Three strictly correlated electrons in a dome-shaped dot

In the continuous plane, three electrons have a density ρ ∝ (1 − r²/4)^(3/2) for r < 2. Pairs at distance d repel with w = 1/d. V is the least mean repulsion of any plan, a joint distribution of the 3 positions with density ρ.

Bounds on V and on integrals are rounded outwards (lower ones down, upper ones up), and percentages come from the printed numbers. The tangent's constant term is rounded down.

For a closed-form bound, project each position stereographically to a unit vector X in three dimensions, with r = 1.1 on the equator. Then 1/d = cc′/|X − X′| for c² = 2.2/(1.21 + r²). By its tangent in |X − X′|² near 1.7², 1/|X − X′| is at least 0.6787 + 0.2035 X·X′. The pair sums are squares of Σc and ΣcX less self-terms, and a mean square is at least the squared mean. With ∫ρc ≥ 3.040, ∫ρc² ≤ 3.174 and |∫ρcX| ≥ 0.70, this gives V ≥ ½[0.6787(3.040² − 3.174) + 0.2035(0.70² − 3.174)] ≥ 1.78.

Upper bounds. The mean number N(r) within r is 1, 2 at r = 0.774, 1.19. Cut ρ into 1200 thin annuli of equal weight, deal them into 400 equally likely configurations, optimize each one's angles and rotate it at random. Placing electrons at N(r) = t, 1 + t, 2 + t for 0 < t < 1 gives V ≤ 1.84258, the zigzag t, 2 − t, 2 + t gives 1.80085, and annealing the deal gives 1.78979 (2 s).

Lower bounds. Suppose w ≥ g = u(r) + u(r′) + Σ_{l≤L} K_l(r, r′) cos lθ at all radii and mutual angles θ, where each kernel K_l is positive semidefinite. Summed over all pairs and self-pairs, its term is a sum of squared multipole moments, which average at least those of ρ (zero for l > 0). So V ≥ 2∫ρu + ½∬ρρK₀ − ½Σ∫ρK_l(r, r). A semidefinite program finds g in 16 radial splines, and interval arithmetic checks it everywhere, lowering it slightly where needed. Gaps to the best plan are relative to its repulsion:
L | unknowns | V ≥ | gap | time | g at r = r′ = 0.98
0 | 136 | 1.59394 | 11% | 4 s | 0.510
1 | 272 | 1.78910 | 0.039% | 6 s | 0.691 + 0.204 cos θ
2 | 408 | 1.78911 | 0.038% | 7 s | 0.691 + 0.203 cos θ
3 | 544 | no gain | 0.038% | 8 s | 0.691 + 0.203 cos θ
Terms of g under 0.0005 in size are left out.

So 1.78911 ≤ V ≤ 1.78979. What follows is uncertified.

The bound's derivative approximates the Kantorovich potential v = δV/δρ; a trap −v would balance the repulsion. The last three columns are averages over the best plan, for an electron at r and for the count within r:
r | N(r) | ρ | v − v(1.6) | r² × outward force | distance to nearest neighbour | count's variance
0.33 | 0.20 | 0.57 | 0.814 | 0.06 | 1.5 | 0.16
0.58 | 0.59 | 0.52 | 0.655 | 0.23 | 1.4 | 0.24
0.73 | 0.90 | 0.48 | 0.549 | 0.38 | 1.4 | 0.28
0.86 | 1.20 | 0.44 | 0.456 | 0.53 | 1.4 | 0.20
0.98 | 1.49 | 0.40 | 0.371 | 0.67 | 1.5 | 0.36
1.1 | 1.78 | 0.35 | 0.290 | 0.80 | 1.5 | 0.65
1.2 | 2.02 | 0.31 | 0.225 | 0.91 | 1.5 | 0.62
1.4 | 2.44 | 0.22 | 0.106 | 1.10 | 1.5 | 0.47
1.6 | 2.77 | 0.13 | 0 | 1.26 | 1.8 | 0.18

How closely the rounded series for g follow w at r = r′ = 0.98 (rounded and not yet lowered, they can slightly exceed it):
θ | w | L = 1 | L = 2 | L = 3
15° | 3.909 | 0.888 | 0.887 | 0.887
30° | 1.971 | 0.868 | 0.867 | 0.867
45° | 1.333 | 0.835 | 0.835 | 0.835
60° | 1.020 | 0.793 | 0.793 | 0.793
75° | 0.838 | 0.744 | 0.744 | 0.744
90° | 0.722 | 0.691 | 0.691 | 0.691
105° | 0.643 | 0.638 | 0.638 | 0.638
120° | 0.589 | 0.589 | 0.590 | 0.590
150° | 0.528 | 0.514 | 0.515 | 0.515
180° | 0.510 | 0.487 | 0.488 | 0.488

Each program's dual is a relaxed pair distribution. In any plan 3 + 2⟨Σ_{i<j} cos lθ⟩ is a mean square, but these distributions need to keep it nonnegative only for l ≤ L:
l | L = 1 | L = 2 | L = 3 | plan
1 | 0.1 | 0.1 | 0.1 | 0.1
2 | 0.1 | 0.1 | 0.1 | 0.1
3 | 9 | 8 | 8 | 8
4 | 0.3 | 0.2 | 0.2 | 0.9
5 | 0.8 | 0.8 | 0.8 | 0.5
6 | 8 | 8 | 8 | 7

Some of the plan's configurations, as radii and angles from the outermost, with their repulsion before rounding:
1.5 at 0°, 1.4 at 133°, 0.23 at 249°: repulsion 1.68
1.4 at 0°, 1.2 at 120°, 0.41 at 246°: repulsion 1.78
1.2 at 0°, 1.1 at 117°, 0.53 at 240°: repulsion 1.85
1.8 at 0°, 0.69 at 108°, 0.64 at 254°: repulsion 1.72
1.7 at 0°, 0.73 at 110°, 0.64 at 252°: repulsion 1.77